A polyomino of 13 squares in the magnetic field B = 1.5

· · ■ · ·
■ ■ ■ ■ ■
■ ■ ■ ■ ·
· ■ ■ ■ ·

These unit squares have the origin at the picture's lower left corner. Bound the lowest eigenvalue λ₁ of the continuum (−i∇ − A)², with curl A = B and hard walls.

Bounds, including that on |A|, are rounded outwards (lower ones down, upper ones up). Percentages come from the printed bounds.

The flux is 1.5×13/2π = 3.10 quanta. Take A = B(−0.6y + 1.1, 0.4x − 1).

hull corner | A/B | squared
(4, 0) | (1.1, 0.6) | 1.57
(5, 2) | (−0.1, 1) | 1.01
(5, 3) | (−0.7, 1) | 1.49
(3, 4) | (−1.3, 0.2) | 1.73
(2, 4) | (−1.3, −0.2) | 1.73
(0, 3) | (−0.7, −1) | 1.49
(0, 1) | (0.5, −1) | 1.25
(1, 0) | (1.1, −0.6) | 1.57

So |A| ≤ 1.32B, and by the triangle inequality no √λₙ moves faster than 1.32 per unit of B. If the bound so carried for level n exceeds Ritz value n − 1, Lehmann–Goerisch restores tight lower bounds below n. Each step thus spends at least one level. At B = 0, where Lehmann–Goerisch starts the chain from Liu's bound on a higher level, 1.8587 ≤ λ₁ ≤ 1.8589. Each row carries one bound to the next field, checks it against the Ritz value below it, and encloses λ₁ there.

at the old B | new B | carried bound | Ritz | λ₁
λ₂₁ ≥ 26.21 | 0.04 | (√26.21 − 0.0528)² ≥ 25.67 | λ₂₀ ≤ 25.51 | 1.858 to 1.860
λ₂₀ ≥ 25.32 | 0.08 | (√25.32 − 0.0528)² ≥ 24.79 | λ₁₉ ≤ 24.54 | 1.859 to 1.860
λ₁₉ ≥ 24.37 | 0.14 | (√24.37 − 0.0792)² ≥ 23.59 | λ₁₈ ≤ 23.39 | 1.862 to 1.863
λ₁₈ ≥ 23.19 | 0.28 | (√23.19 − 0.1848)² ≥ 21.44 | λ₁₇ ≤ 21.34 | 1.871 to 1.873
λ₁₇ ≥ 21.19 | 0.3 | (√21.19 − 0.0264)² ≥ 20.94 | λ₁₆ ≤ 20.76 | 1.873 to 1.875
λ₁₆ ≥ 20.63 | 0.41 | (√20.63 − 0.1452)² ≥ 19.33 | λ₁₅ ≤ 19.22 | 1.887 to 1.888
λ₁₅ ≥ 19.15 | 0.43 | (√19.15 − 0.0264)² ≥ 18.91 | λ₁₄ ≤ 18.84 | 1.889 to 1.891
λ₁₄ ≥ 18.69 | 0.52 | (√18.69 − 0.1188)² ≥ 17.67 | λ₁₃ ≤ 17.56 | 1.904 to 1.905
λ₁₃ ≥ 17.47 | 0.64 | (√17.47 − 0.1584)² ≥ 16.17 | λ₁₂ ≤ 16.03 | 1.927 to 1.928
λ₁₂ ≥ 15.97 | 0.76 | (√15.97 − 0.1584)² ≥ 14.72 | λ₁₁ ≤ 14.59 | 1.955 to 1.956
λ₁₁ ≥ 14.52 | 0.79 | (√14.52 − 0.0396)² ≥ 14.21 | λ₁₀ ≤ 14.14 | 1.963 to 1.964
λ₁₀ ≥ 14.03 | 0.86 | (√14.03 − 0.0924)² ≥ 13.34 | λ₉ ≤ 13.21 | 1.982 to 1.983
λ₉ ≥ 13.18 | 1.07 | (√13.18 − 0.2772)² ≥ 11.24 | λ₈ ≤ 11.17 | 2.049 to 2.050
λ₈ ≥ 11.07 | 1.11 | (√11.07 − 0.0528)² ≥ 10.72 | λ₇ ≤ 10.59 | 2.063 to 2.064
λ₇ ≥ 10.52 | 1.13 | (√10.52 − 0.0264)² ≥ 10.34 | λ₆ ≤ 10.19 | 2.071 to 2.072
λ₆ ≥ 10.12 | 1.43 | (√10.12 − 0.396)² ≥ 7.757 | λ₅ ≤ 7.705 | 2.195 to 2.196
λ₅ ≥ 7.631 | 1.5 | (√7.631 − 0.0924)² ≥ 7.129 | λ₄ ≤ 6.881 | 2.22807 to 2.22827

After 17 steps with 1766 quintic functions (7.6 s), 2.22807 ≤ λ₁ ≤ 2.22827, a width of 0.054% of the magnetic shift, which is about 2.22827 − 1.8587 = 0.36957. Also 3.639 ≤ λ₂ ≤ 3.640 and 5.395 ≤ λ₃ ≤ 5.397. The Landau bound λ₁ ≥ B reaches 67% of λ₁, and the diamagnetic bound, which is the field-free 1.8587, reaches 83%. Uncertified, the field-free state has the position covariance C ≈ [0.428, −0.030; −0.030, 0.312], so its shift B² det C/tr C ≈ 0.403 in the best linear gauge is 1.09 times the true one.